One qubit and two modes with rotating-wave and transverse coupling

With Pauli matrices X, Y, Z and untruncated oscillators a and b, in units of a's quantum,
H = a†a + 2b†b + [(0.6X − 0.6iY)a† + h.c.] + 0.6X(b + b†).
Bound the ground energy E from below, by sums of squares and by constraints on the ground state's moments.

Bounds are rounded outwards (lower ones down, upper ones up). Gaps and percentages come from the printed numbers, unless stated otherwise.

H is real and commutes with Z(−1)^(a†a + b†b). A Ritz state with up to 8 quanta gives E ≤ −0.92631218, which is S ≈ 0.926 below the uncoupled level at 0. Dropping the squares A†A with A = 0.6X − 0.6iY + a and 2A†A with A = 0.3X + b leaves −0.9 − 0.72Z, so E ≥ −1.6200, a gap of 0.75 S.

Any other squares A†A may be dropped too, if what remains acts on the qubit alone. Letting A combine a, a†, b, b† and qubit operators of the same symmetry gives −1.1488, closing 68% of that gap. Further terms in A, the best pair first:
Za and Za†: −0.9404, 98% closed (in their place, the pair with Zb would reach about −1.0966).
Zb and Zb†: −0.9320, 99% closed.

Pruned and rounded, such a certificate is H = R + Σ Qᵢⱼvᵢ†vⱼ, with Q positive semidefinite and given by its lower triangle:
v = (X, iY, a, a†, b, b†, Za, Za†, Zb),
Q = [0.6; 0.08, 0.16; 0.29, 0.04, 0.29; 0.2, 0.06, 0.11, 0.09; 0.25, 0.01, −0.03, −0.02, 0.98; 0.1, 0.02, 0.03, 0.04, 0, 0.03; −0.37, 0.06, −0.08, −0.11, −0.02, −0.09, 0.53; 0.21, 0.05, 0.11, 0.08, 0.04, 0.04, −0.11, 0.09; 0.01, 0.25, −0.02, 0.05, 0, 0, −0.01, −0.01, 0.99].
Expanding reproduces H's terms with oscillators, for example:
Xa: 0.29 + 0.2 + 0.06 + 0.05 = 0.6
iYa: 0.37 + 0.21 − 0.04 + 0.06 = 0.6
Xb: 0.25 + 0.1 + 0.25 = 0.6
a†a: 0.29 + 0.09 + 0.53 + 0.09 = 1
b†b: 0.98 + 0.03 + 0.99 = 2
iYb: −0.01 − 0.01 + 0.02 = 0
a²: 0.11 − 0.11 = 0
ab: 0.03 − 0.02 − 0.01 = 0
b†a: −0.03 + 0.04 − 0.01 = 0
Za²: 0.11 − 0.11 = 0
What remains is R = −0.97, so E ≥ −0.97. This short version closes 94% of the first gap.

Allowing every A that is linear in the oscillators is the same as minimizing ⟨H⟩ over moments of degree 2 with all ⟨A†A⟩ ≥ 0, and gives −0.9320. An eigenstate also has ⟨[H, O]⟩ = 0, which that optimum violates. Of the most violated cases, these four gain most, with shares from unrounded bounds:
[H, Xb] = −0.6 − 2Xb + 1.2(Zab − Za†b) has the mean 0.048. Imposed alone, it closes 12% of what is left.
[H, iYb] = −0.6Z − 2iYb − 1.2(Zab + Za†b + Zb² + Zb†b) has the mean −0.045. Imposed alone, it closes 6.5% of what is left.
[H, Xa] = −0.6 − 0.6Z − Xa + 1.2(Za² − Za†a) has the mean 0.037. Imposed alone, it closes 4.6% of what is left.
[H, iYa] = −0.6 − 0.6Z − iYa − 1.2(Za² + Za†a + Zab + Zb†a) has the mean −0.032. Imposed alone, it closes 2.8% of what is left.
A ground state has ⟨O†[H, O]⟩ ≥ 0 as well, since O cannot lower its energy. The cases that limit the fourth moments are
O = a²: ⟨1.2Xa†²a − 1.2iYa†²a + 2a†²a²⟩ ≤ 0.
O = ab: ⟨0.6(Xa†b†a + Xa†b†b) − 0.6iYa†b†b + 3a†b†ab⟩ ≤ 0.
O = b²: ⟨1.2Xb†²b + 4b†²b²⟩ ≤ 0.

In the table O runs over the products whose commutator fits the degree, and ⟨Oᵢ†[H, Oⱼ]⟩ is a positive matrix.
constraints | moments | lower bound | gap/S | time
degree 2: squares | 17 | −0.9320 | 0.0061 | 7 ms
and [H, O] | 17 | −0.9302 | 0.0042 | 9 ms
and O†[H, O] | 17 | −0.9302 | 0.0042 | 20 ms
degree 4: squares alone | 75 | −0.9319 | 0.0060 | 40 ms
and O†[H, O] for O = a², ab, b² | 75 | −0.926332 | 2.1e-5 | 30 ms
and [H, O] | 75 | −0.926325 | 1.4e-5 | 40 ms
and O†[H, O] | 75 | −0.92631221 | 3.2e-8 | 60 ms
Squares of degree 4 alone gain nothing beyond numerical accuracy, as their quartic terms cannot cancel. The solver's residuals are bounded with the ground state's ‖aᵏψ‖ ≤ 1.2ᵏ and ‖bᵏψ‖ ≤ 0.3ᵏ, which follow from taking those powers for O. Maximizing ⟨H⟩ under the last row's constraints gives E ≤ −0.9252 with no trial state.

With ⟨H⟩ held below the Ritz bound, the sixth row encloses these moments of the equal mixture of ground states:
moment | first row's optimum (uncertified) | proved
⟨Xa⟩ | −0.490 | [−0.4745, −0.4744]
⟨iYa⟩ | −0.414 | [−0.4175, −0.4174]
⟨Xb⟩ | −0.227 | [−0.2150, −0.2149]
⟨a²⟩ | 0.046 | [0.0341, 0.0343]
⟨a†a⟩ | 0.320 | [0.3059, 0.3060]
⟨b†b⟩ | 0.052 | [0.0479, 0.0480]